A bulk donor with Rashba coupling, in an in-plane Zeeman field

In effective atomic units, H = ½p² + 0.4(σ_xp_y − σ_yp_x) − 0.05σ_x − 1/r, with Pauli matrices σ. Enclose E, the lowest level with even parity under x → −x combined with σ_x and odd parity in z, in the 3D continuum.

Bounds are rounded outwards (lower ones down, upper ones up), and each ε up to which W ≥ 0 is proved is rounded down. Gaps and percentages come from the printed numbers.

Without the attraction, H₀ has the lowest band ½p² − √((0.4p_y − 0.05)² + (0.4p_x)²). At its minimum the spin lies along the field, and the energy is E₀ = −0.4²/2 − 0.05 = −0.13. Below, a label (m, spin) stands for its normalized projection on the mirror sector.

Absorbing the coupling into a matrix gauge field costs at most (0.16 + 0.16)/2, so the diamagnetic inequality in z > 0 gives E ≥ −0.125 − 0.16 − 0.05 = −0.335. Giving 0.275p² to the attraction puts its lowest level in this sector, n = 2, at −0.125/0.55. Then the band of H₀ − 0.275p² starts at −0.4²/0.9 − 0.05 = −41/180. Together, E ≥ −0.4551. From above, the trial function r e^(−λr) with nℓ, m, spin = 2p, 0, ↑ has ⟨H⟩ = 0.5λ² − 0.5λ − 0.05, and λ = 0.5 gives E ≤ −0.175.

To prove E ≥ ε, show that H − ε has no negative eigenvalue. For a share t of the kinetic energy, write H − ε = [t(p² + λ²)/2 − 1/r] + W. The bracket is diagonal in the Sturmians, which are Coulomb functions with the common exponent λ and ⟨1/r⟩ = 1. Its entries are tλn − 1, with n = radial nodes + ℓ + 1, so only the first few are negative. If W ≥ 0, then W ≥ WP(PWP)⁻¹PW for any projector P (Aronszajn), and with P on a few Sturmians that leaves a finite matrix. For one function φ, with w = ⟨s, Wφ⟩ on each Sturmian s, the determinant changes sign, so that one negative eigenvalue is lifted, if ⟨φ, Wφ⟩ + Σw²/(tλn − 1) < 0. Sturmians left out of a table have w = 0.

Take t = 0.48, λ = 0.8 and ε = −0.368. Then the band of H₀ − 0.24p² starts at −0.4²/1.04 − 0.05 = −53/260. That is at least ε + tλ²/2 = −0.2144, so W ≥ 0. For the single Sturmian φ with nℓ, m, spin = 2p, 0, ↑,
  Wφ = [0.832/r + 0.048 + 0.4(σ_xp_y − σ_yp_x) − 0.05σ_x]φ.
The table has each operator's element between s and φ at λ = 1. By scaling, w is their sum with the weights 0.048/0.8 = 0.06, 0.4 and −0.05/0.8 = −0.0625, plus 0.832 for s = φ.
s (nℓ, m, spin) | overlap | σ_xp_y − σ_yp_x | σ_x | w | tλn − 1 | w²/(tλn − 1)
2p, 0, ↑ | 2 | 0 | 2 | 0.8270 | −0.232 | −2.948
3p, 0, ↑ | −1 | 0 | −1 | 0.002500 | 0.152 | 4.1e-5
3d, 1, ↓ | 0 | −√2 | 0 | −0.5657 | 0.152 | 2.105
The last column and ⟨φ, Wφ⟩ = 0.8270 add up to −0.016 < 0. That lifts the bracket's only negative entry, so E ≥ −0.368.

Now P takes all Sturmians with n ≤ N. The upper bound is Rayleigh–Ritz's in the same shells, with its own λ, and both are checked in interval arithmetic.
N | functions | λ | t | lower | upper | gap/binding | seconds, given λ
2 | 1 | 0.8 | 0.48 | −0.368 | −0.17 | 1.3 | 0.009
3 | 4 | 0.75 | 0.42 | −0.307 | −0.257 | 0.34 | 0.01
4 | 10 | 0.75 | 0.38 | −0.2860 | −0.2719 | 0.095 | 0.009
6 | 35 | 0.75 | 0.36 | −0.27792 | −0.27739 | 0.0036 | 0.01
8 | 84 | 0.75 | 0.36 | −0.2776588 | −0.2776441 | 1.0e-4 | 0.02
11 | 220 | 0.75 | 0.36 | −0.277652332 | −0.277652280 | 3.5e-7 | 0.07
The binding energy obeys 0.147652280 ≤ E₀ − E ≤ 0.147652332, and relative gaps use its lower end. The earlier lower bounds fall short of the best upper one by 39% (diamagnetic inequality), 120% (shared kinetic energy) and 61% (one-function projection).

Perturbation theory from −1/8 adds −0.05 at first order, and −0.16 (ℓ = 2) at second order. Its total, −0.3350, is below the best lower bound by 39% of the binding energy.

Keeping only the lowest angular momenta, at N = 8 and the same λ, with t searched afresh:
max ℓ | its weight in ψ at N = 11 (uncertified) | lower | upper
1 | 0.5427 | −0.368 | −0.17
2 | 0.3403 | −0.307 | −0.258
3 | 0.0907 | −0.2850 | −0.2729
4 | 0.0214 | −0.2790 | −0.27672
5 | 0.0040 | −0.27786 | −0.27747

At N = 8 and λ = 0.75, a small t leaves more Sturmians with tλn < 1, and a large t makes W ≥ 0 fail sooner:
t | 1/(tλ) | W ≥ 0 is proved up to ε = | lower
0.04 | 33.3 | −0.1446 | none found
0.09 | 14.8 | −0.1633 | none found
0.2 | 6.67 | −0.2063 | −0.277720
0.36 | 3.70 | −0.2763 | −0.2776588
0.68 | 1.96 | −0.4913 | −0.492

The best Ritz function's moments (uncertified), with the first trial's in brackets, are ⟨1/r⟩ ≈ 0.281 (0.250), ⟨r⟩ ≈ 4.40 (5.00), ⟨σ_xp_y − σ_yp_x⟩ ≈ −0.473 (0) and ⟨σ_x⟩ ≈ 0.851 (1.00).

Other levels, bounded the same way:
sector | level | lower | upper | level − E ≥ | ≤
even mirror parity, even in z | 1 | −0.68493 | −0.68492 | −0.40728 | −0.40726
odd mirror parity, even in z | 1 | −0.60355 | −0.60354 | −0.32590 | −0.32588
odd mirror parity, odd in z | 1 | −0.22973 | −0.22972 | 0.04792 | 0.04794

The sector's lowest level of H + gσ_x is concave in g, and its slope is the mean ⟨σ_x⟩. So the chords between lower bounds at ±g and E ≤ −0.277652280 enclose that mean.
g | lower at g | lower at −g | mean ≥ | ≤
0.01 | −0.269262186 | −0.286261976 | 0.839 | 0.861
0.002 | −0.275955075 | −0.279358317 | 0.8486 | 0.8531
0.0002 | −0.277482207 | −0.277822545 | 0.85036 | 0.85133